Lower bounds from smaller clusters, for p π⁺ μ⁻ μ⁻

Four point charges move in continuous three-dimensional space, with H = Σ pᵢ²/2mᵢ + Σᵢ<ⱼ qᵢqⱼ/rᵢⱼ and ħ = 1. Particles 1 to 4 are p, π⁺, μ⁻, μ⁻, with charges +1, +1, −1, −1 and masses 8.88, 1.321, 1, 1 in muon masses, so that energies are in muonic hartree. Only Coulomb forces act, and nothing decays. E is the bottom of the spectrum, at zero total momentum, with identical particles symmetric in space. Labels such as 13 name groups of particles. Bound E by splitting H.

Bounds are rounded outwards (lower ones down, upper ones up). Gaps, and percentages of them, come from the printed numbers.

If H is split into pieces, E is at least the sum of their ground energies. An attraction −g/r with kinetic energy νk²/2, where the momentum k is conjugate to the separation, has the ground energy −g²/(2ν). An isolated pair has ν = 1/mᵢ + 1/mⱼ:
attracting pairs | g | ν | energy alone
13, 14 | 1 | 1/8.88 + 1 | −0.4494
23, 24 | 1 | 1/1.321 + 1 | −0.2846

Drop the repulsions (12, 34) and divide each particle's kinetic energy equally among its attractions. Rounded down, the pairs get ν₁₃ = ν₁₄ = 0.5563; ν₂₃ = ν₂₄ = 0.8785, so E ≥ −½[2 × 1/0.5563 + 2 × 1/0.8785] ≥ −2.9359. Better, particle 1 gives 0.5 to 13 and 0.5 to 14; 2 gives 0.5 to 23 and 0.5 to 24; 3 gives 0.66 to 13 and 0.34 to 23; 4 gives 0.66 to 14 and 0.34 to 24. Then ν₁₃ = ν₁₄ = 0.7163; ν₂₃ = ν₂₄ = 0.7185, and E ≥ −½[2 × 1/0.7163 + 2 × 1/0.7185] ≥ −2.7879.

At zero total momentum p₁ can be eliminated, and any combination Σcₙpₙ with cⱼ − cᵢ = 1 (and c₁ = 0) is conjugate to the separation of i and j. A semidefinite program picks
k₁₃ = 0.31p₂ + p₃ + 0.13p₄, ν₁₃ = 0.869
k₁₄ = 0.31p₂ + 0.13p₃ + p₄, ν₁₄ = 0.869
k₂₃ = −0.56p₂ + 0.44p₃ − 0.12p₄, ν₂₃ = 1.09
k₂₄ = −0.56p₂ − 0.12p₃ + 0.44p₄, ν₂₄ = 1.09
To three decimals, Σνk² is 0.851p₂² + 1.11p₃² + 1.11p₄² + 0.218p₂·p₃ + 0.218p₂·p₄ + 0.222p₃·p₄, and twice the kinetic energy is 0.87p₂² + 1.113p₃² + 1.113p₄² + 0.225p₂·p₃ + 0.225p₂·p₄ + 0.225p₃·p₄. Unrounded, the latter minus the former is positive semidefinite. So E ≥ −½[2 × 1/0.869 + 2 × 1/1.09] ≥ −2.0682.

A triple can also keep part of a repulsion. Each takes a positive part of the kinetic form, which fixes its three ν (rounded here, with their shares of the isolated values; the rest of each is spent in triples that lack that pair). Its energy is at least inf (hφ)/φ for its Hamiltonian h and any φ > 0 (Barta). Here log φ is a polynomial of 255 terms in compactified distances, and Bernstein expansions verify the infimum. With optimized shares:
134: potential −0.58/r₁₃ − 0.58/r₁₄ + 0.63/r₃₄, with ν₁₃ = 0.5382 (48%), ν₁₄ = 0.5382 (48%), ν₃₄ = 0.4904 (25%). Its pair 13 alone would have −0.3125, and the triple is above −0.31628.
234: potential −0.37/r₂₃ − 0.37/r₂₄ + 0.37/r₃₄, with ν₂₃ = 0.5889 (34%), ν₂₄ = 0.5889 (34%), ν₃₄ = 0.0368 (1.8%). Its pair 23 alone would have −0.1162, and the triple is above −0.13278.
123 (and likewise 124): potential −0.42/r₁₃ − 0.63/r₂₃ + 0.5/r₁₂, with ν₁₃ = 0.5403 (49%), ν₂₃ = 0.9704 (55%), ν₁₂ = 0.1015 (12%). Its pair 23 alone would have −0.2045, and the triple is above −0.21666.
So E ≥ −0.31628 − 0.13278 − 2 × 0.21666 ≥ −0.8824.

Alternatively, keep all six forces. At each distance R of its nuclei, a hydrogen molecule's electrons lie above the clamped curve W(R), which includes 1/R and is bounded below separately. Let −ε(s) be the resulting lower bound on the nuclear motion sk²/2 + W, so that ε(0) = 1.1746. Let 3 and 4 play the molecule's electrons, with an inverse mass of at least a = 1, and keep only the relative motion of 1 and 2, whose inverse masses, rounded down, add up to ν = 0.8696. Scaling gives s = ν/a ≥ 0.86, and E ≥ −ε/a = −1.0118/1 ≥ −1.0118. Better, give a share θ of the whole potential to this molecule, with a = 0.9977, and the rest to a second, of opposite charges, in which 1 and 2 play the electrons, with inverse mass b = 0.1126. What is left lets the nuclei vibrate with s = (0.8696 − 2b)/a ≥ 0.64 and (2 − 2a)/b ≥ 0.04. So E ≥ −1.0118θ²/a − 1.1181(1 − θ)²/b, whose maximum, near θ = 0.907, is at least −0.9202. The value ε = 1.0118 isn't set by the well, but is all that is proved about W beyond R = 170.

From above, 200 correlated Gaussians give E ≤ −0.7676, in ball arithmetic. Relative to that energy:
pieces | E ≥ | gap | seconds
pairs, equal shares | −2.9359 | 282% | –
pairs, tuned shares | −2.7879 | 263% | –
pairs, mixed momenta | −2.0682 | 169% | 0.04
triples | −0.8824 | 15% | 87
one hydrogen molecule | −1.0118 | 32% | –
two hydrogen molecules | −0.9202 | 20% | –
Thus −0.8824 ≤ E ≤ −0.7676, from the row for triples. Triples close 91% of the gap that pairs leave.

The rest is uncertified. The triples' own trial energies add up to −0.8760, so up to about 5.6% of their gap comes from bounding them, and the rest from the splitting. With the repulsions dropped, the best triples would give about −1.98. In the Gaussian state the repulsion is 0.347 (12) and 0.346 (34), or 53% of the pairs' gap of 1.3006. Each triple's mean in that state exceeds its bound. The last column is the loss, relative to |E|, of the best splitting without that triple and its copies.
triple | mean | excess, over all copies | loss without it
134 | −0.28120 | 0.03508 | 23%
234 | −0.10067 | 0.03211 | 14%
123 (×2) | −0.19287 | 0.04758 | 67%

The relaxations' optimal ⟨1/r⟩, beside the Gaussian state's:
pairs | coupling | pairs' optimum | triples' optimum | Gaussians
12 | +1 | dropped | 0.33 | 0.347
13, 14 | −1 | 1.15 | 0.68 | 0.658
23, 24 | −1 | 0.917 | 0.49 | 0.457
34 | +1 | dropped | 0.27 | 0.346